Relaxation rate of a birth–death process with mate-limited reproduction

A count n = 0, 1, 2, … rises by one at rate b(n) = 16(n + 1)/(n + 4) + n²/(n + 3) (saturable gain + mate-limited reproduction) and falls by one at rate d(n) = n(n − 1) + min(n, 5) (pairwise competition + service). Bound the generator's gap Δ, with no cut-off on n.

Bounds are rounded outwards (lower ones down, upper ones up), and the constant B in Hardy's inequality is rounded up. Percentages come from the printed bounds.

For any observable f, the differences f(n+1) − f(n) decay under a tridiagonal matrix whose row n is −d(n), a(n) = b(n) + d(n+1), −b(n+1). Constants drop out, so its lowest level is Δ. A positive trial vector with successive ratios v(n) gives Chen's Barta-type bound Δ ≥ inf κ(n), κ = a(n) − d(n)/v(n−1) − b(n+1)v(n).
With v = 1, κ = (2n⁴ + 23n³ + 82n² + 34n − 159)/[(n + 4)(n + 3)(n + 5)] for n ≥ 5, and runs −1.65, 0.85, 221/70, 75/14, 7.49, 8.59, …. Its least value is at n = 0, and gives no bound.

From π(n+1)/π(n) = b(n)/d(n+1), the equilibrium π runs 0.039, 0.155, 0.258, 0.252, 0.168, 0.082, 0.032, 0.010, 0.0028, …, with median 3. Hardy's inequality gives Δ ≥ 1/(4B), where B is the largest product of a tail's probability and the resistance Σ1/(πb) between it and the median. From the unrounded π, the largest on each side are 0.0388 × 7.86 for n ≤ 0 and 0.129 × 0.859 for n ≥ 5. So Δ ≥ 1/(4 × 0.305) ≥ 0.819.

To force κ ≥ x, take p(n) = b(n+1)v(n) from the pivots p(n) = a(n) − x − b(n)d(n)/p(n−1):
n | b | d | a | p at x = 3.06, rounded down | at 3.08, up
0 | 4 | 0 | 5 | 1.94 | 1.92
1 | 6.65 | 1 | 10.65 | 4.16 | 4.11
2 | 8.8 | 4 | 17.8 | 6.27 | 6.16
3 | 149/14 | 9 | 373/14 | 8.3 | 8.02
4 | 86/7 | 16 | 261/7 | 10.5 | 9.7
5 | 331/24 | 25 | 1171/24 | 12.8 | 10.2
6 | 15.2 | 35 | 62.2 | 17.5 | 6.97
7 | 1819/110 | 47 | 8529/110 | – | −37
As p(6) ≥ b(7), continue with v = 1. Then κ(7 + j) − 3.06 ≥ (100j⁴ + 3797j³ + 52601j² + 309964j + 637440)/[50(j + 11)(j + 10)(j + 12)] ≥ 0, so Δ ≥ 3.06. The pivot −37 shows that a finite block has a level at or below 3.08, so Δ ≤ 3.08.

The same two tests, with x optimized:
pivots kept | tail v | Δ ≥ | Δ ≤ | width over the best upper bound | seconds
2 | 1 | 0.403 | 4.01 | 117% | 0.2
3 | 1 | 1.86 | 3.57 | 56% | 0.2
5 | 1 | 2.976 | 3.18 | 6.6% | 0.2
6 | 1 | 3.046 | 3.111 | 2.1% | 0.2
8 | 1 | 3.0699 | 3.0742 | 0.14% | 0.2
9 | 1 | 3.07087 | 3.07175 | 0.029% | 0.2
11 | 1 | 3.07107 | 3.07110 | <0.001% | 0.2

So 3.07107 ≤ Δ ≤ 3.07110, a width of under 0.001% of the upper bound. Hardy reaches 27% of that bound. The test function n has ⟨b⟩/Var n ≈ 10.1/2.25, about 1.46 times that bound (uncertified).